A screened interlayer exciton in a magnetic field

For layers 1 apart with screening length r₀ = 10, the attraction is modelled as v = ∫₀^∞ e^(−t) dt/√(r² + 1 + 100t²). In excitonic units the relative motion in the continuum plane has H = −½∇² + V, with V = −v + 0.00125r² for equal masses and zero pseudomomentum in a field B = 0.1. Enclose E, the third level with angular momentum m = 1.

Bounds are rounded outwards (lower ones down, upper ones up), and coefficients so as to lower each tangent and raise the parabola. Gaps and percentages come from the printed numbers.

On radial functions, with measure r dr, H = −½(d²/dr² + (1/r)d/dr) + 0.5/r² + V. Near 0, v ≈ 0.2510, and far out v ≈ 1/r − 100.5/r³. Since V ≥ −1/r, the Coulomb level with two nodes, n = 7/2, gives E ≥ −1²/(2·3.5²) = −2/49. V is convex in 1/r, so it lies above its tangent at r = 7.8, 0.1977 − 1.645/r. Hence E ≥ 0.1977 − 1.645²/(2·3.5²) ≥ 0.0872. V is concave in r², so it lies below the parabola −0.1018 + 0.001517r² that touches at r = 10. Its frequency is ω = √0.003034, so E ≤ −0.1018 + 6ω ≤ 0.2287.

Some values, each from the unrounded v:
r | r·v | V | tangent | parabola
0.3 | 0.0741 | −0.247 | −5.29 | −0.102
1 | 0.220 | −0.219 | −1.45 | −0.100
2 | 0.361 | −0.175 | −0.625 | −0.0957
5 | 0.585 | −0.0858 | −0.131 | −0.0639
7 | 0.669 | −0.0343 | −0.0373 | −0.0275
10 | 0.752 | 0.0498 | 0.0332 | 0.0499
20 | 0.880 | 0.456 | 0.115 | 0.505
50 | 0.968 | 3.11 | 0.165 | 3.69

Temple's E ≥ ⟨H⟩ − variance/(ρ − ⟨H⟩) needs a floor ρ under all but three levels of m = 1. The tangent at r = 9, with n = 9/2, gives 0.2784 − 2.324²/(2·4.5²) ≥ 0.145, which is below E. Counting nodes in a staircase below V gives ρ = 0.311.

Lehmann's and Ritz's bounds from r (1 + αr)exp(−αr), with a geometric sequence of α chosen afresh in each row. The moments (uncertified) are Ritz's, and the variance is that of the mixture with the highest Temple bound. Gaps are relative to the last ⟨v⟩.
functions | first α | ratio | ⟨r⟩ | ⟨v⟩ | variance | lower | upper | gap/⟨v⟩ | seconds, given the α
3 | 0.39 | 1.3 | 9.80 | 0.101 | 0.0082 | 0.09 | 0.27 | 2.0 | 0.03
4 | 0.5 | 1.2 | 9.80 | 0.0933 | 0.0059 | 0.157 | 0.229 | 0.80 | 0.03
5 | 0.5 | 1.2 | 10.5 | 0.0880 | 0.0037 | 0.183 | 0.228 | 0.50 | 0.03
7 | 0.6 | 1.2 | 9.85 | 0.0896 | 9.5e-4 | 0.2046 | 0.2144 | 0.11 | 0.04
10 | 0.4 | 1.2 | 9.54 | 0.0905 | 1.4e-4 | 0.2095 | 0.2107 | 0.013 | 0.05
14 | 0.3 | 1.2 | 9.53 | 0.0905 | 6.5e-5 | 0.21004 | 0.21057 | 0.0059 | 0.07
19 | 0.2 | 1.2 | 9.54 | 0.0904 | 8.6e-6 | 0.210450 | 0.210504 | 6.0e-4 | 0.09

So 0.210450 ≤ E ≤ 0.210504. Half of the variance comes from r < 18 with three functions, and from r < 10 with 19. Relative to ⟨v⟩, the earlier lower bounds fall short of the best upper one by 278% (Coulomb) and 136% (tangent).

Varying B:
B | tangent | parabola | lower | upper
0.035 | −0.00171 | 0.05635 | 0.040167 | 0.040225
0.07 | 0.0441 | 0.1471 | 0.12940 | 0.12954
0.1 | 0.0872 | 0.2287 | 0.210450 | 0.210504
0.14 | 0.1479 | 0.3399 | 0.32120 | 0.32150
0.28 | 0.3681 | 0.74 | 0.7206 | 0.7217